Testing six moments of three qubits

X, Y, Z are Pauli matrices. Does any state have these means?
  (a) ⟨Z₁⟩ = −0.4, ⟨Z₂⟩ = −0.4, ⟨X₂X₃⟩ = 0.1, ⟨X₂Z₃⟩ = −0.1, ⟨Z₁X₂X₃⟩ = 0.5, ⟨Z₁X₂Z₃⟩ = −0.7
  (b) ⟨Z₁⟩ = −0.4, ⟨Z₂⟩ = −0.5, ⟨X₂X₃⟩ = 0.7, ⟨X₂Z₃⟩ = −0.8, ⟨Z₁X₂X₃⟩ = −0.5, ⟨Z₁X₂Z₃⟩ = 0.2
  (c) ⟨Z₁⟩ = 0.5, ⟨Z₂⟩ = −0.1, ⟨X₂X₃⟩ = −0.9, ⟨X₂Z₃⟩ = −0.1, ⟨Z₁X₂X₃⟩ = −0.5, ⟨Z₁X₂Z₃⟩ = −0.1
  (d) ⟨Z₁⟩ = −1, ⟨Z₂⟩ = 0, ⟨X₂X₃⟩ = −0.1, ⟨X₂Z₃⟩ = −0.8, ⟨Z₁X₂X₃⟩ = −0.5, ⟨Z₁X₂Z₃⟩ = 0.7

(a) For A = x₁ + x₂·Z₁ + x₃·X₂X₃ + x₄·X₂Z₃ + x₅·iY₂Z₃ with real x, every state has ⟨A†A⟩ = xᵀMx ≥ 0. Here Mᵢⱼ is the real part of ⟨Oᵢ†Oⱼ⟩, for the operators O in A:
  M₁₁ = 1; M₁₂ = ⟨Z₁⟩; M₁₃ = ⟨X₂X₃⟩; M₁₄ = ⟨X₂Z₃⟩; M₁₅ = 0
  M₂₂ = 1; M₂₃ = ⟨Z₁X₂X₃⟩; M₂₄ = ⟨Z₁X₂Z₃⟩; M₂₅ = 0
  M₃₃ = 1; M₃₄ = 0; M₃₅ = 0
  M₄₄ = 1; M₄₅ = −⟨Z₂⟩
  M₅₅ = 1
With the given numbers, M = [[1, −0.4, 0.1, −0.1, 0], [−0.4, 1, 0.5, −0.7, 0], [0.1, 0.5, 1, 0, 0], [−0.1, −0.7, 0, 1, 0.4], [0, 0, 0, 0.4, 1]]. No principal 2 × 2 minor is negative. Completing squares,
  10xᵀMx = (2/5)(2x₄ + 5x₅)² + (1/10)(x₁ + 5x₂ + 10x₃)² + (1/30)(−9x₁ + 15x₂ − 14x₄)² + (1/105)(−39x₁ + 14x₄)² − (51/7)x₁².

The squared forms are independent, so a negative coefficient makes xᵀMx negative for some x, and no state has these means. For example, A = 1 + 2Z₁ − X₂X₃ + 2X₂Z₃ − iY₂Z₃ demands 11 + 4⟨Z₁⟩ − 2⟨X₂X₃⟩ + 4⟨X₂Z₃⟩ − 4⟨Z₁X₂X₃⟩ + 8⟨Z₁X₂Z₃⟩ + 4⟨Z₂⟩ ≥ 0, but 11 + 4·(−0.4) − 2·0.1 + 4·(−0.1) − 4·0.5 + 8·(−0.7) + 4·(−0.4) = −0.4.

(b) With the given numbers, M = [[1, −0.4, 0.7, −0.8, 0], [−0.4, 1, −0.5, 0.2, 0], [0.7, −0.5, 1, 0, 0], [−0.8, 0.2, 0, 1, 0.5], [0, 0, 0, 0.5, 1]]. Completing squares,
  10xᵀMx = (5/2)(x₄ + 2x₅)² + (1/10)(7x₁ − 5x₂ + 10x₃)² + (1/30)(−x₁ + 15x₂ + 4x₄)² + (1/285)(38x₁ − 59x₄)² − (997/190)x₄².

No state has these means: A = 2 − X₂X₃ + 2X₂Z₃ − iY₂Z₃ demands 10 − 4⟨X₂X₃⟩ + 8⟨X₂Z₃⟩ + 4⟨Z₂⟩ ≥ 0, but 10 − 4·0.7 + 8·(−0.8) + 4·(−0.5) = −1.2.

(c) With the given numbers, M = [[1, 0.5, −0.9, −0.1, 0], [0.5, 1, −0.5, −0.1, 0], [−0.9, −0.5, 1, 0, 0], [−0.1, −0.1, 0, 1, 0.1], [0, 0, 0, 0.1, 1]]. Completing squares,
  10xᵀMx = (1/10)(x₄ + 10x₅)² + (1/10)(−9x₁ − 5x₂ + 10x₃)² + (1/30)(x₁ + 15x₂ − 2x₄)² + (7/15)(2x₁ − x₄)² + (93/10)x₄².

No square has a negative coefficient, which proves nothing by itself. But the means are those of 2|↑↑↑⟩ − |↑↑↓⟩ + |↑↓↑⟩ − 3|↑↓↓⟩ + 2|↓↑↓⟩ − |↓↓↑⟩ (with Z = 1 on ↑), of squared norm 20.

(d) With the given numbers, M = [[1, −1, −0.1, −0.8, 0], [−1, 1, −0.5, 0.7, 0], [−0.1, −0.5, 1, 0, 0], [−0.8, 0.7, 0, 1, 0], [0, 0, 0, 0, 1]]. Completing squares,
  10xᵀMx = 10x₅² + (1/10)(−x₁ − 5x₂ + 10x₃)² + (1/10)(−8x₁ + 7x₂ + 10x₄)² + (7/50)(5x₁ − 7x₂)² − (213/50)x₂².

No state has these means: A = 1 + Z₁ + X₂X₃ demands 3 + 2⟨Z₁⟩ + 2⟨X₂X₃⟩ + 2⟨Z₁X₂X₃⟩ ≥ 0, but 3 + 2·(−1) + 2·(−0.1) + 2·(−0.5) = −0.2.